Weighted clusters for the spin-1/2 ring-exchange model on the square-kagome lattice with centred octagons, J = (1, 1, 0.4, 0.5), K = 0.3

Spins 1/2 sit on the infinite square-kagome lattice with centred octagons. Its 2D cell has seven sites (A, B1, B2, C1 to C4), and C2(0,1) is C2 shifted by (0,1) cells. Each cell's 20 bonds form four symmetry classes:
class 1, J₁ = 1: B1–C1, B1–C2, B1–C3, B1–C4, B2–C1, B2–C2(0,1), B2–C3(1,0), B2–C4(1,1) (making a connected net)
class 2, J₂ = 1: C1–C2(0,1), C1–C3, C2–C4, C3–C4(0,1) (making squares)
class 3, J₃ = 0.4: A–B1, A–B1(1,0), A–B2, A–B2(0,−1) (spokes, making a connected net)
class 4, J₄ = 0.5: A–C1, A–C2, A–C3(1,0), A–C4(1,0) (spokes, making four-arm stars)
H = Σ J Sᵢ·Sⱼ + K Σ R counts each bond once, with K = 0.3 and ħ = 1. Each cell has a term R on the ring C1–C2(0,1)–C4(0,1)–C3. It is the cyclic permutation of the four spins plus its inverse. Bound the ground-state energy per site, e.

Bounds are rounded outwards (lower ones down, upper ones up). Unless stated otherwise, gaps and percentages come from the printed numbers.

Let c₁, c₂, c₃, c₄ be the means of ⟨S·S⟩ over each class and r that of ⟨R⟩ over the rings. Then e = (8/7)c₁ + (4/7)c₂ + (8/35)c₃ + (2/7)c₄ + (3/70)r. One bond has S·S = −3/4, 1/4 at total spin 0, 1, with levels −0.75, 0.25 in classes 1 and 2; −0.3, 0.1 in class 3; −0.375, 0.125 in class 4. R lies between −2 and 2. Term by term, e ≥ −(12/7) × 0.75 − (4/7) × 0.3 − (4/7) × 0.375 − (1/7) × 0.6 > −1.7572.

Any state bounds e from above. These repeat a unit along the given cell vectors, perhaps with commuting or disjoint gates on top, so that interval arithmetic can evaluate them on the infinite lattice.
optimized unit | repeated by | e ≤
14 unentangled spins | (1,1) (1,−1) | −0.2809
one 14-site cluster | (1,1) (1,−1) | −0.4469
one 14-site cluster joined by three 4-site gates | (1,1) (1,−1) | −0.4616

For Anderson's cluster bound, spread one cell's total couplings, 8 for c₁, 4 for c₂, 1.6 for c₃, 2 for c₄ and 0.3 for r, over the matching terms in a cluster, to make an operator W. Averaged over its symmetry copies, ⟨W⟩ = 7e in the ground state, so e ≥ λ/7 for its lowest eigenvalue λ. The weights can be tuned, and other terms added with weights that cancel over equivalent places, since neither changes that average. These are five of 38 clusters tried with tuned weights, each the best trade-off of bound and simplicity in its size range, except III, picked as a weaker contrast:
I, a triangle with six of its eight neighbours: B1, C1, C3, A, A(−1,0), C2, C4, C2(0,1), C4(0,1)
II, a triangle with its eight neighbours: B1, C1, C3, A, A(−1,0), B2, B2(−1,0), C2(0,1), C4(0,1), C2, C4
III, a class-2 square with its eight neighbours: C1, C3, C4(0,1), C2(0,1), B1, B2, B1(0,1), B2(−1,0), A, A(−1,0), A(0,1), A(−1,1)
IV, a triangle with its eight neighbours and two further sites: B1, C1, C3, A, A(−1,0), B2, B2(−1,0), C2(0,1), C4(0,1), C2, C4, C1(0,−1), C3(0,−1)
V, B1 with its six neighbours and eight further sites: B1, A, A(−1,0), C1, C2, C3, C4, B2, B2(−1,0), B2(0,−1), B2(−1,−1), C1(0,−1), C2(0,1), C3(0,−1), C4(0,1)

The table has certified lower bounds on e, with the number of free weights in brackets. The gap is from a row's best bound to the best trial state's energy, relative to 0.4723, that state's depth below the infinite-temperature energy 3/280.
cluster | sites | bonds by class | equal weights | tuned weights | added pair terms | added four-site terms | gap | seconds
I | 9 | 4+5+2+4 | −0.6177 | −0.5387 (5) | −0.5341 (7) | −0.5275 (37) | 14% | 0.3
II | 11 | 8+5+4+4 | −0.5777 | −0.5205 (8) | −0.5154 (12) | −0.5089 (88) | 10% | 3
III | 12 | 8+4+8+4 | −0.5265 | none free | none free | none free | 14% | <0.1
IV | 13 | 8+8+4+4 | −0.6107 | −0.5149 (11) | −0.5105 (21) | not run | 10% | 2
V | 15 | 12+8+6+4 | −0.5672 | −0.5101 (5) | −0.5052 (8) | not run | 9.2% | 10
On V, tuned weights close 54% of the gap from −0.5672 and added pair terms 4.6%. The 11 sites of II beat the 12 of III by 0.0176.

Number the sites of V from 1 to 15. Each row's terms share its weight evenly.
for | terms | equal weight | mean in a ground state of that W | tuned weight
c₁ | 1–4, 1–5, 1–6, 1–7 | 8/3 | −0.290 | 6.01
c₁ | 4–8, 5–10, 6–9, 7–11 | 8/3 | −0.136 | 1.44
c₁ | 8–13, 9–15, 10–12, 11–14 | 8/3 | −0.389 | 0.55
c₂ | 4–6, 5–7 | 1 | 0.012 | 2.15
c₂ | 4–13, 5–12, 6–15, 7–14 | 2 | −0.156 | 1.85
c₂ | 12–14, 13–15 | 1 | −0.368 | 0
c₃ | 1–2, 1–3 | 8/15 | 0.130 | 1.31
c₃ | 2–8, 2–10, 3–9, 3–11 | 16/15 | −0.069 | 0.29
c₄ | 2–4, 2–5, 3–6, 3–7 | 2 | −0.399 | 2
r | 4–13–15–6, 12–5–7–14 | 0.3 | −1.092 | 0.3
Equal weights let c₁ be −0.389 on 8–13 but −0.136 on the equivalent 4–8. Tuning gives these two terms the weights 0.14 and 0.36, and both means become −0.215 in a mixture of the tuned W's lowest states. For total Sᶻ = 1/2, 3/2, 5/2, 7/2, 9/2, W's lowest levels are −3.5709, −3.5275, −3.4089, −3.3087, −2.8871, and no other sector goes below the least of them. With these rounded weights, interval Cholesky factorization proves W ≥ −3.5709, so e ≥ −0.5102. The table's −0.5101 comes from a separate certificate, with the weights tuned to seven decimals.

That optimum still tells apart operators that the lattice makes equivalent. Added terms equalize the sets (a) and (b) in turn.
set | added terms | mean just before its turn | weight
(a) | S·S on 1–12, 1–13, 1–14, 1–15 | −0.070 | 0.32
(a) | S·S on 4–9, 5–11, 6–8, 7–10 | −0.097 | 0.05
(a) | S·S on 8–15, 9–13, 10–14, 11–12 | −0.216 | −0.37
(b) | S·S on 2–6, 2–7, 3–4, 3–5 | 0.140 | 0.1
(b) | S·S on 2–12, 2–13, 3–14, 3–15 | 0.086 | −0.1
The ten earlier weights are now 5.84, 1.73, 0.43, 2.28, 1.78, −0.06, 1.21, 0.39, 2, 0.3. With this rounding, W ≥ −3.5367, so e ≥ −0.5053, a gain of 0.0049. With unrounded weights, the two steps bring 92% and 8% of the gain. The table's −0.5052 comes from a separate certificate, with the weights tuned to seven decimals.

The best lower bound is the table's entry for V with added pair terms, whose certificate isn't printed. So −0.5052 ≤ e ≤ −0.4616, which is 0.1807 to 0.2243 below the unentangled state's −0.2809. Diagonalizing 14 sites with periods (1,1) (1,−1) gives an uncertified −0.4957.
uncertified mean | optimum of cluster V | best trial state | difference × coefficient in e
c₁ | −0.2199 | −0.1837 | 0.0414
c₂ | −0.2076 | −0.2342 | −0.0152
c₃ | −0.0773 | −0.1585 | −0.0186
c₄ | −0.1970 | −0.0369 | 0.0457
r | −1.4294 | −1.6609 | −0.0099
The last column adds up to 0.0434, which differs from cluster V's gap of 0.0436 owing to rounding.

Retuning cluster IV, without added terms, at other values of K gives these bounds, beside some of its uncertified means:
K | e ≥ | r
−0.3 | −0.5186 | 1.50
−0.1 | −0.4835 | 0.79
0.1 | −0.4835 | −0.73
0.5 | −0.5594 | −1.70
0.7 | −0.6104 | −1.84
1.1 | −0.7178 | −1.90
Used as a trial state at another K, the original ground state has energy e + ((1/7)r)(K − 0.3), which can't be below that row's bound. Since e ≤ −0.4616, K = −0.1 gives r ≤ (−0.4835 + 0.4616)/(−2/35) ≤ 0.384.